N-representability conditions beyond T1 and T2: two C–C π bonds and one C–H σ bond of fluoroacetylene with its C1–H bond stretched to 2.05 Å

Fluoroacetylene (C₂HF, SMILES C#CF, with its heavy atoms numbered from the left), with its C1–H bond stretched from 1.05 to 2.05 Å. It lies along z. Bond lengths in Å: C1–C2 1.19. We keep 6 electrons in 6 atom-centred combinations of RHF/6-31G* orbitals, and freeze the other 16. They are 1 = sp(C1→H), 2 = s(H), 3 = px(C1), 4 = px(C2), 5 = py(C1), 6 = py(C2).

H = Σ h_pq E_pq + ½ Σ (pq|rs)(E_pq E_rs − δ_qr E_ps), where E_pq = a_p†a_q + b_p†b_q, and a and b annihilate up and down electrons. Our bounds are for this finite model, defined by these rounded integrals, with h_pq = h_qp, (pq|rs) = (qp|rs) = (rs|pq) and all others zero. All energies are in millihartree.
h11 = −2560, h22 = −1614, h33 = −2418, h44 = −2108, h55 = −2418, h66 = −2108, h12 = −61, h34 = −191, h56 = −191
(11|11) = 683, (11|22) = 319, (11|33) = 559, (11|44) = 302, (11|55) = 559, (11|66) = 302, (22|22) = 675, (22|33) = 248, (22|44) = 162, (22|55) = 248, (22|66) = 162, (33|33) = 622, (33|44) = 365, (33|55) = 557, (33|66) = 354, (44|44) = 649, (44|55) = 354, (44|66) = 581, (55|55) = 622, (55|66) = 365, (66|66) = 649
(12|12) = 7, (13|13) = 70, (14|14) = 6, (15|15) = 70, (16|16) = 6, (23|23) = 1, (25|25) = 1, (34|34) = 7, (35|35) = 32, (36|36) = 1, (45|45) = 1, (46|46) = 34, (56|56) = 7
(11|12) = −12, (11|34) = −15, (11|56) = −15, (22|12) = −15, (22|34) = −3, (22|56) = −3, (33|12) = −15, (33|34) = −3, (33|56) = −3, (44|12) = −6, (44|34) = −4, (44|56) = −5, (55|12) = −15, (55|34) = −3, (55|56) = −3, (66|12) = −6, (66|34) = −5, (66|56) = −4
(12|34) = 1, (12|56) = 1, (13|14) = −11, (13|24) = 1, (15|16) = −11, (15|26) = 1, (34|56) = 5, (35|46) = 5, (36|45) = 1

We want a narrow window on the energy E of the lowest singlet. What should we reach for if even the three-index conditions T1 and T2 aren't enough? The variational 2-RDM (two-electron reduced density matrix) lower bound, or bootstrap, is a semidefinite program. Its unknowns are the one- and two-body moments (expectation values), and it minimizes ⟨H⟩ under conditions that the true state meets. The moments that it finds, the minimizer, need not be those of any state. They can be taken real, and averaged over spin rotations and the changes of orbitals' signs that leave H unchanged. We start with the sum rules ⟨N⟩ = 6, ⟨E_pq N⟩ = 6⟨E_pq⟩ and ⟨S²⟩ = 0, and with ⟨O†O⟩ ≥ 0 for every O that removes two electrons (the P condition), adds two (Q) or moves one (G). Once we have added the three-index conditions, we set a target for the gap. At each step we try several further conditions, and keep the cheapest that meets the target, or else the cheapest that gains at least nine tenths as much as the best.

For orbital 1, say, α1 = a1†a1, β1 = b1†b1, n1 = E11, q1 = n1 − 1, S1 is its spin, and s1 projects on single occupation. A configuration lists the number of electrons in each orbital. The upper bound comes from a trial state, here the lowest singlet eigenvector, at −8645.550. Its main configurations, with their weights rounded down, are 111111 31.3%, 111120 9.5%, 112011 9.5%, 110211 7.4%, 111102 7.4%, 201111 6.6%. Numbers are computed in floating point unless they are called proved. Proved bounds are rounded outwards. Unproved energies and gains can be off by 1 in their last digit, as we round them so that they add up. Working uses the printed numbers, an expectation value given without working uses the unrounded moments, and a 0 may be a small number rounded.

P, Q and G give −8655.730, which leaves a gap of 10.180. We show a few of the moments, rounded, in units of 10⁻⁴. We mostly pick ones that differ a lot from the trial state's, or that a test below depends on.
moment | meaning | trial state | minimizer
q1 | excess electrons in sp(C1→H) | 1131 | 1254
s2 | s(H) singly occupied | 7755 | 7839
q1q2 | excess electrons in sp(C1→H) times excess electrons in s(H) | −2237 | −2195
S1·S3 | spin correlation of sp(C1→H) and px(C1) | 462 | 650
S1·S5 | spin correlation of sp(C1→H) and py(C1) | 462 | 650
E31² | a pair from sp(C1→H) to px(C1) | −62 | −175
E51² | a pair from sp(C1→H) to py(C1) | −62 | −175
Against the trial state, the minimizer changes the terms of H that move no electrons by −20.36. Among the others, it saves most on moving a pair from sp(C1→H) to px(C1) (−0.79), then a pair from sp(C1→H) to py(C1) (−0.79), then two electrons from sp(C1→H) to px(C1) and px(C2) (−0.64).

Erdahl's T1 condition is ⟨O†O + OO†⟩ ≥ 0 for any sum O of products of three annihilators. The three-body terms cancel. T2 is like T1, but for products of a creator followed by two annihilators. The negative eigenvalues of the whole T1 matrix, over spin orbitals, add up to −2677 in those units, with most weight on products of the orbitals 134 (7%), 156 (7%), 123 (6%) and 125 (6%). Those of T2 add up to −11976, led by 1†12 (4%), 2†12 (3%), 2†34 (2%) and 2†56 (2%).

To find the numbered tests, we scan thousands of simple inequalities at the minimizer, and pick a few that it breaks, favouring short ones with a large estimated gain.

(1) X = α1 + α2 + β2 − 1 takes integer values, so X(X − 1) ≥ 0.
⟨½X(X − 1)⟩ = ⟨1 − α1 − α2 − β2 + α1α2 + α1β2 + α2β2⟩ = 10000 − 5627 − 4433 − 4433 + 64 + 3898 + 513 = −18, which is impossible. The trial state gives 4.1.

(2) X = q1 + q2, the electrons in sp(C1→H) and s(H) less 2, takes integer values, so X² ≥ X.
⟨X⟩ = ⟨q1 + q2⟩ = 1254 + (−1135) = 119
⟨X²⟩ = ⟨2 − s1 − s2 + 2 q1q2⟩ = 20000 − 7713 − 7839 + 2(−2195) = 58
⟨½X(X − 1)⟩ = ½(58) − ½(119) = −30.5, which is impossible. The trial state gives 10.7.

T2′ extends T2 by letting each of its two squares add its own single annihilators, on any of the same orbitals, to O.
Adding all of T1, which costs 2695, leaves 2.517. Adding all of T2′ as well, which costs 30201, leaves 0.751.

Step 1. Together they give −8646.301, which leaves a gap of 0.751. We set a target of 0.07.
moment | meaning | trial state | minimizer
S1·S4 | spin correlation of sp(C1→H) and px(C2) | −528 | −542
S1·S6 | spin correlation of sp(C1→H) and py(C2) | −528 | −542
S2·S3 | spin correlation of s(H) and px(C1) | −528 | −542
E31² | a pair from sp(C1→H) to px(C1) | −62 | −68
E43E65 | electrons from px(C1) to px(C2) and from py(C1) to py(C2) | 7378 | 7291
Against the trial state, the minimizer changes the terms of H that move no electrons by −2.27. Among the others, it saves most on moving two electrons from px(C1) and py(C1) to px(C2) and py(C2) (−0.07), then a pair from sp(C1→H) to px(C1) (−0.04), then a pair from sp(C1→H) to py(C1) (−0.04).

We can ask that a few orbitals have a positive reduced density matrix, with only the electron numbers and spins that the other orbitals can complete. Its higher moments are new unknowns, shared with any other condition on those orbitals. Three-positivity is ⟨O†O⟩ ≥ 0 for every O with terms of degree one and three, with the three-body moments as new unknowns.
A condition's cost is its number of Lagrange multipliers: one for an equation or inequality, and r(r + 1)/2 for each spin block with r rows, which makes 2034 for P, Q and G. Its least eigenvalue is that of its matrix at the current minimizer, in the moments' units, with a row for each distinct product of operators. Its gain is the rise in the bound when we add it and solve again. A density matrix has a row for each allowed state. Higher moments are chosen to make the least eigenvalue as large as possible, even where kept conditions share them.
To search for good orbitals for a type and size of condition, we find its least eigenvalue on up to 20 sets, and try those where it is lowest.
condition | cost | least eigenvalue | gain
density matrix of {1,2,5} | 105 | −0.01 | 0.001
density matrix of {1,3,4,6} | 860 | −0.11 | 0.188
density matrix of {2,3,4,6} | 860 | −0.11 | 0.167
density matrix of {2,4,5,6} | 860 | −0.11 | 0.167
density matrices of all triples | 2100 | −0.01 | 0.001
three-positivity on {1,3,4,6} | 5732 | −3.5 | 0.093
three-positivity on {1,3,4,5,6} | 21330 | −9.0 | 0.542
three-positivity on {2,3,4,5,6} | 21330 | −8.7 | 0.541
We keep three-positivity on {1,3,4,5,6}, and the gap falls to 0.209.

Step 2. The unit is now 10⁻⁵.
moment | meaning | trial state | minimizer
S1·S4 | spin correlation of sp(C1→H) and px(C2) | −5276 | −5331
S1·S6 | spin correlation of sp(C1→H) and py(C2) | −5276 | −5331
S2·S3 | spin correlation of s(H) and px(C1) | −5276 | −5330
E31² | a pair from sp(C1→H) to px(C1) | −618 | −655
E51² | a pair from sp(C1→H) to py(C1) | −618 | −655

The Brillouin conditions are ⟨[H, E_pq]⟩ = 0, which holds in any eigenstate.
condition | cost | least eigenvalue | gain
Brillouin conditions | 15 | – | 0.000
density matrix of {1,2,3} | 105 | 0.37 | 0.000
density matrix of {1,2,3,5} | 860 | −0.37 | 0.092
density matrix of {1,2,4,5} | 860 | −0.34 | 0.053
density matrix of {1,2,4,6} | 860 | −0.37 | 0.070
three-positivity on {1,2,3,5} | 5732 | −7.1 | 0.041
three-positivity on {1,2,3,4,5} | 21330 | −26 | 0.100
three-positivity on {1,2,3,5,6} | 21330 | −26 | 0.100
three-positivity on {2,3,4,5,6} | 21330 | −0.05 | 0.001
The last addition has cut the gain of three-positivity on {2,3,4,5,6} from 0.541 to 0.001. We keep the density matrix of {1,2,3,5}, and the gap falls to 0.117.

Step 3.
moment | meaning | trial state | minimizer
S1·S4 | spin correlation of sp(C1→H) and px(C2) | −5276 | −5297
S3·S6 | spin correlation of px(C1) and py(C2) | −3065 | −3084
S4·S5 | spin correlation of px(C2) and py(C1) | −3065 | −3084
E21E43 | electrons from sp(C1→H) to s(H) and from px(C1) to px(C2) | 70222 | 69714
E21E65 | electrons from sp(C1→H) to s(H) and from py(C1) to py(C2) | 70222 | 69714

condition | cost | least eigenvalue | gain
density matrix of {1,2,6} | 105 | 0.94 | 0.000
density matrix of {1,2,3,4} | 860 | −0.26 | 0.034
density matrix of {1,2,5,6} | 860 | −0.26 | 0.034
density matrix of {2,3,4,6} | 860 | −0.01 | 0.007
three-positivity on {1,2,5,6} | 5732 | −1.5 | 0.016
three-positivity on {1,2,3,4,5} | 21330 | −22 | 0.034
three-positivity on {1,2,3,5,6} | 21330 | −22 | 0.034
We keep the density matrix of {1,2,3,4}, and the gap falls to 0.083.

Step 4.
moment | meaning | trial state | minimizer
S1·S4 | spin correlation of sp(C1→H) and px(C2) | −5276 | −5295
S1·S6 | spin correlation of sp(C1→H) and py(C2) | −5276 | −5294
S2·S3 | spin correlation of s(H) and px(C1) | −5276 | −5296
E21E65 | electrons from sp(C1→H) to s(H) and from py(C1) to py(C2) | 70222 | 69728
E51E61 | electrons from sp(C1→H) to py(C1) and from sp(C1→H) to py(C2) | 427 | 456
Against the trial state, the minimizer changes the terms of H that move no electrons by −0.191. Among the others, it saves most on moving two electrons from sp(C1→H) and py(C1) to s(H) and py(C2) (−0.010), then two electrons from sp(C1→H) to py(C1) and py(C2) (−0.006), then a pair from sp(C1→H) to px(C1) (−0.005).

condition | cost | least eigenvalue | gain
density matrix of {1,2,6} | 105 | 0.64 | 0.000
density matrix of {1,2,5,6} | 860 | −0.26 | 0.019
density matrix of {1,3,4,5} | 860 | 0 | 0.025
density matrix of {1,4,5,6} | 860 | 0 | 0.030
three-positivity on {1,2,5,6} | 5732 | −1.4 | 0.011
three-positivity on {1,2,3,5,6} | 21330 | −13 | 0.019
three-positivity on {1,2,4,5,6} | 21330 | −12 | 0.018
We keep the density matrix of {1,4,5,6}, and the gap falls to 0.053.

These four additions cost 23910, and meet the target. Leaving out each addition in turn would lose 0.356, 0.125, 0.032 and 0.030. With our additions but without T2′, the gap would be 0.077.

For the conditions that we kept, the Lagrange multipliers write H as a constant plus terms with nonnegative expectation values (a sum-of-squares certificate, too long to print). Rounding them and the trial state, checking in exact arithmetic and rounding the result outwards proves −8645.603 ≤ E ≤ −8645.549.
Evaluating the certificate in the trial state shows where the remaining gap is, rounded so as to add up: 0.001 in all of T1, 0.013 in all of T2′, 0.029 in three-positivity on {1,3,4,5,6}, 0.004 in the density matrix of {1,2,3,5}, 0.002 in the density matrix of {1,2,3,4} and 0.004 in the density matrix of {1,4,5,6}. The other conditions have under 0.001 each.